Free energy of the three-state Potts antiferromagnet on a two-dimensional net with coordination 6

The infinite net has sites A, B and C in each cell (x,y). The bonds are A–A(0,1), A–B, A–B(−1,0), A–C, A–C(−1,−1), B–B(0,1), B–C, B–C(1,0), C–C(0,1) and their translates, where a bare letter means cell 0. Each site has one of the colours a, b, c, and δᵢⱼ is 1 for equal colours and 0 otherwise. The Boltzmann weight has a factor (1/2)^δᵢⱼ for each bond. Z sums these weights on a box of N sites with free boundaries. Bound p = lim (ln Z)/N, which is −βf per site.

Bounds are rounded outwards (lower ones down, upper ones up). Gaps and percentages come from the printed numbers.

Label sublattices by y mod 2, and give the states a, b, c independent probabilities (11/32, 1/2, 5/32) on A₀ and C₀; (7/23, 4/23, 12/23) on A₁ and C₁; (3/11, 4/33, 20/33) on B₀; (11/35, 4/7, 4/35) on B₁. By Gibbs–Bogoliubov, p is at least any state's entropy plus its mean log weight, here 0.9773 + 0.8149 ln(1/2), so p ≥ 0.4124.

Order the sites by y, then x, then letter, and write the weight as a product of one factor W per site, which depends on that site and on a few earlier ones, its shield. Summing over the last site turns its W into a number R(shield), and so on backwards, so each site multiplies Z by between min R and max R. Moving a positive factor from some sites in one W to their translates in another leaves p unchanged, and can make R more even. Each site is numbered 0, and its shield 1, 2, … is the first k of its list, but always includes those before the semicolon, with which it interacts.
A: B(−1,0), A(0,−1), C(−1,−1); C(0,−1), B(0,−1), C(−1,0), A(1,−1), C(1,−1), B(1,−1)
B: A, B(0,−1); C(0,−1), C(1,−1), A(1,−1), B(−1,0), B(1,−1), C(−1,0), A(2,−1)
C: B, A, B(−1,0), C(0,−1); C(−1,0), A(1,−1), C(1,−1), B(1,−1), C(−2,0)
Shield states are listed up to permuting the colours.

With nothing moved, only the sites that interact with site 0 matter.
A: W = (1/2)^(δ₀₁ + δ₀₂ + δ₀₃), so R(aaa) = 1/8 + 2 = 17/8, R(aab) = R(aba) = R(abb) = 1/4 + 1/2 + 1 = 7/4, R(abc) = 3×1/2 = 3/2.
B: W = (1/2)^(δ₀₁ + δ₀₂), so R(aa) = 1/4 + 2 = 9/4, R(ab) = 2×1/2 + 1 = 2.
C: W = (1/2)^(δ₀₁ + δ₀₂ + δ₀₃ + δ₀₄), so R(aaaa) = 1/16 + 2 = 33/16, R(aaab) = R(aaba) = R(abaa) = R(abbb) = 1/8 + 1/2 + 1 = 13/8, R(aabb) = R(abab) = R(abba) = 2×1/4 + 1 = 3/2, and otherwise R = 5/4.
Hence 3/2 × 2 × 5/4 ≤ e^(3p) ≤ 17/8 × 9/4 × 33/16, and 0.440 ≤ p ≤ 0.763.

At k = 2, move factors from 2,3 of C to 0,1 of A and 1,2 of C to 0,1 of B.
A: W = (1/2)^(δ₀₁ + δ₀₂ + δ₀₃) · (7/6)^δ₀₁, so R(aaa) = 7/48 + 2 = 103/48, R(aab) = R(aba) = 7/24 + 1/2 + 1 = 43/24, R(abb) = 7/12 + 1/4 + 1 = 11/6, R(abc) = 7/12 + 2×1/2 = 19/12.
B: W = (1/2)^(δ₀₁ + δ₀₂) · (7/6)^δ₀₁, so R(aa) = 7/24 + 2 = 55/24, R(ab) = 7/12 + 1/2 + 1 = 25/12.
C: W = (1/2)^(δ₀₁ + δ₀₂ + δ₀₃ + δ₀₄) · (6/7)^(δ₁₂ + δ₂₃), so R(aaaa) = 297/196, R(aaab) = 117/98, R(aaba) = R(abbb) = 39/28, R(aabb) = R(abba) = 9/7, R(aabc) = R(abbc) = 3/14 + 2×3/7 = 15/14, R(abaa) = 1/8 + 1/2 + 1 = 13/8, R(abab) = 3/2, and otherwise R = 5/4.
Hence 19/12 × 25/12 × 15/14 ≤ e^(3p) ≤ 103/48 × 55/24 × 13/8, and 0.420 ≤ p ≤ 0.693.

At k = 3, move factors from 1,3 of A to 0,3 of B; 2,3 of C to 0,1 of A; 1,2 of C to 0,1 of B; 1,4 of C to 0,3 of B and 2,4 of C to 1,3 of B.
A: W = (1/2)^(δ₀₁ + δ₀₂ + δ₀₃) · (7/8)^δ₁₃ · (6/5)^δ₀₁, so R(aaa) = 21/160 + 2×7/8 = 301/160, R(aab) = 3/10 + 1/2 + 1 = 9/5, R(aba) = 21/80 + 7/16 + 7/8 = 63/40, R(abb) = 3/5 + 1/4 + 1 = 37/20, R(abc) = 3/5 + 2×1/2 = 8/5.
B: W = (1/2)^(δ₀₁ + δ₀₂) · (8/7)^δ₀₃ · (6/5)^(δ₀₁ + δ₀₃) · (10/9)^δ₁₃, so R(aaa) = 16/35 + 2×10/9 = 844/315, R(aab) = 3/10 + 48/35 + 1 = 187/70, R(aba) = 32/35 + 5/9 + 10/9 = 271/105, R(abb) = 3/5 + 24/35 + 1 = 16/7, R(abc) = 3/5 + 1/2 + 48/35 = 173/70.
C: W = (1/2)^(δ₀₁ + δ₀₂ + δ₀₃ + δ₀₄) · (5/6)^(δ₁₂ + δ₁₄ + δ₂₃) · (9/10)^δ₂₄, so R(aaaa) = 275/256, R(aaab) = 325/288, R(aaba) = 5/64 + 5/16 + 5/8 = 65/64, R(aabb) = R(abac) = R(abcc) = 5/4, R(abaa) = 5/48 + 5/12 + 5/6 = 65/48, R(abab) = 27/20, R(abbb) = 39/32, R(abcb) = 9/8, and otherwise R = 25/24.
Hence 63/40 × 16/7 × 65/64 ≤ e^(3p) ≤ 301/160 × 844/315 × 65/48, and 0.432 ≤ p ≤ 0.641.

Next, arbitrary moved factors are optimized for each side separately, the lower one by a local search. The upper bound is then the Markov entropy decomposition, which replaces the entropy per site by that of a site given its shield. Gaps are relative to Δ = p − 0.4055, the gain over uniformly random states, which is 0.144 at the midpoint of the best bounds.
k | shield states | p ≥ | p ≤ | gap/Δ | time
2 | 21 | 0.440 | 0.689 | 173% | 0.06 s
3 | 24 | 0.463 | 0.618 | 108% | 0.07 s
4 | 42 | 0.487 | 0.614 | 88% | 0.08 s
5 | 123 | 0.506 | 0.602 | 67% | 0.1 s
6 | 366 | 0.534 | 0.562 | 19% | 0.2 s
7 | 1,095 | 0.540 | 0.558 | 13% | 0.7 s
8 | 3,282 | 0.5451 | 0.5544 | 6.5% | 9 s
9 | 9,843 | 0.5461 | 0.5527 | 4.6% | 45 s

Adding C(−1,0) for A, B(−1,0) for B and A(1,−1) for C at k = 6 divides the gap by 3.4, while adding C(0,−1) for A and C(1,−1) for B at k = 4 removes 18% of it. The Bethe approximation, 0.5516, is not excluded by the bounds. At k = 6, the upper bound is 0.763 with nothing moved, no better with one-site factors, 0.577 with pairs and 0.562 with triples, as with all factors.

The local distribution that attains the k = 9 upper bound has, uncertified, ⟨δᵢⱼ⟩ = 0.194, against 0.272 in the product state. With the weight (1/2)^(δᵢⱼ) changed to w^(δᵢⱼ), w = 5/11 gives p ≤ 0.4999 and w = 11/20 gives p ≤ 0.6108. As p is convex in ln w, with slope 3⟨δᵢⱼ⟩, chords to p ≥ 0.5461 prove 0.161 ≤ ⟨δᵢⱼ⟩ ≤ 0.227, averaged over bonds. For the entropy s = p − 3⟨δᵢⱼ⟩ ln(1/2) that means 0.88 ≤ s ≤ 1.03, out of ln 3 = 1.099.